Be³⁺ in a spherical cavity: local-energy bounds

In atomic units, H = −½∇² − 4/r acts in the 3D continuum region r < 1.5, with ψ = 0 at r = 1.5. Bound E, the lowest level with ℓ = 1, from both sides. Levels are counted within that sector.

Bounds, including intermediate ones, are rounded outwards (lower ones down, upper ones up). Gaps and shortfalls come from the printed numbers.

Removing the wall at r = 1.5 lowers every level, to the Coulomb level n = 1 + 1 = 2, so E ≥ −4²/(2·2²) = −2.000. A share 0.67 of the kinetic energy holds −4/r above its level n = 2, −2/0.67. The other 0.33 sees the empty cavity, whose lowest level exceeds 4.486, so E ≥ 0.33·4.486 − 2/0.67 ≥ −1.505. The tangent 4/r ≤ 1/r² + 4 turns the empty cavity's Bessel order 3/2 into 1/2. That function's first positive zero exceeds 3.141, so E ≥ 3.141²/4.5 − 4 ≥ −1.808.

Put r = 1.5x and write the radial function as r f(x). On 0 < x < 1,
  Hf = [−2x f″ − 8f′ − 24f]/(9x).
The boundary condition is f(1) = 0. If f > 0 inside, E lies between the extremes of the local energy e = Hf/f (Barta). For e to stay finite, f needs f′(0) = −3f(0) (the cusp) and f″(1) = −4f′(1).

For f = a₀ + a₁x + a₂x² + a₃x³ that means 3a₀ + a₁ = 0, a₀ + a₁ + a₂ + a₃ = 0 and 2a₁ + 5a₂ + 9a₃ = 0, so f = 1 − 3x + 3x² − x³ = (1 − x)(1 − 2x + x²). It has a multiple zero at an end, and gives no two-sided bound.

Degree 4 allows:
  f = (1 − x)(9 − 18x + 14x² − 4x³) = 9 − 27x + 32x² − 18x³ + 4x⁴,
  f′ = −27 + 64x − 54x² + 16x³,
  f″ = 64 − 108x + 48x²,
  9x·Hf = 8x − 120x² + 208x³ − 96x⁴,
  e = (8 − 112x + 96x²)/(81 − 162x + 126x² − 36x³).
Expand both polynomials in x^j(1 − x)^(3 − j):
j | numerator | denominator | ratio
0 | 8 | 81 | 0.10
1 | −88 | 81 | −1.09
2 | −104 | 45 | −2.31
3 | −8 | 9 | −0.89
The denominators are positive, so f has no other zero and e is a weighted mean of the ratios. Rows 2 and 0, rounded outwards, prove −2.32 ≤ E ≤ 0.10. Subdivision sharpens that to −1.49 ≤ E ≤ 0.10, with e least near x = 0.81.

Degree 8 does better:
  f = (1 − x)(133 − 266x + 266x² − 177x³ + 87x⁴ − 32x⁵ + 8x⁶ − x⁷) = 133 − 399x + 532x² − 443x³ + 264x⁴ − 119x⁵ + 40x⁶ − 9x⁷ + x⁸,
  f′ = −399 + 1064x − 1329x² + 1056x³ − 595x⁴ + 240x⁵ − 63x⁶ + 8x⁷,
  f″ = 1064 − 2658x + 3168x² − 2380x³ + 1200x⁴ − 378x⁵ + 56x⁶,
  9x·Hf = −1064x + 3180x² − 4152x³ + 3184x⁴ − 1464x⁵ + 300x⁶ + 40x⁷ − 24x⁸,
  e = (−1064 + 2116x − 2036x² + 1148x³ − 316x⁴ − 16x⁵ + 24x⁶)/(1197 − 2394x + 2394x² − 1593x³ + 783x⁴ − 288x⁵ + 72x⁶ − 9x⁷).
Expand both polynomials in x^j(1 − x)^(7 − j):
j | numerator | denominator | ratio
0 | −1064 | 1197 | −0.88889
1 | −5332 | 5985 | −0.89089
2 | −11684 | 13167 | −0.88737
3 | −14532 | 16362 | −0.88816
4 | −11004 | 12366 | −0.88986
5 | −5040 | 5670 | −0.88889
6 | −1296 | 1458 | −0.88889
7 | −144 | 162 | −0.88889
Rows 1 and 2, rounded outwards, prove −0.89090 ≤ E ≤ −0.88736. Subdivision sharpens that to −0.88943 ≤ E ≤ −0.88873, with e least near x = 0.12.

The next level in the sector is Δ ≈ 7.63 higher. Polynomials fitted to flatten e about a numerical solution's energy, checked exactly, give:
degree | lower | upper | gap/Δ | seconds
5 | −1.00 | −0.76 | 0.031 | 0.007
7 | −0.8900 | −0.8878 | 2.9e-4 | 0.01
9 | −0.888894 | −0.888883 | 1.4e-6 | 0.01
11 | −0.888888905 | −0.888888872 | 4.3e-9 | 0.02

At E ≈ −0.8889 the eigenfunction's series begins 1 − 3x + 4.00x² − 3.33x³ + 2.00x⁴ − 0.933x⁵, and f/133 begins 1 − 3x + 4x² − 3.33x³ + 1.98x⁴ − 0.895x⁵. The printed f of degree 8 has ⟨r⟩ ≈ 0.7713, against 0.7713 for the eigenfunction (both uncertified). Its bounds are 9.2e-5 Δ apart, while its mean energy agrees with E to 1e-8 Δ. The comparison bounds fall short of the best upper bound by 0.15 Δ (free atom), 0.081 Δ (shared kinetic energy) and 0.12 Δ (inverse-square tangent).

Local-energy bounds on the lowest level at four values of ℓ:
ℓ | lower | upper
0 | −7.9885 | −7.9884
1 | −0.8889 | −0.8888
2 | 2.8854 | 2.8855
3 | 6.7441 | 6.7442
So E lies above the lowest level of ℓ = 0, and below every level of ℓ = 2 and 3.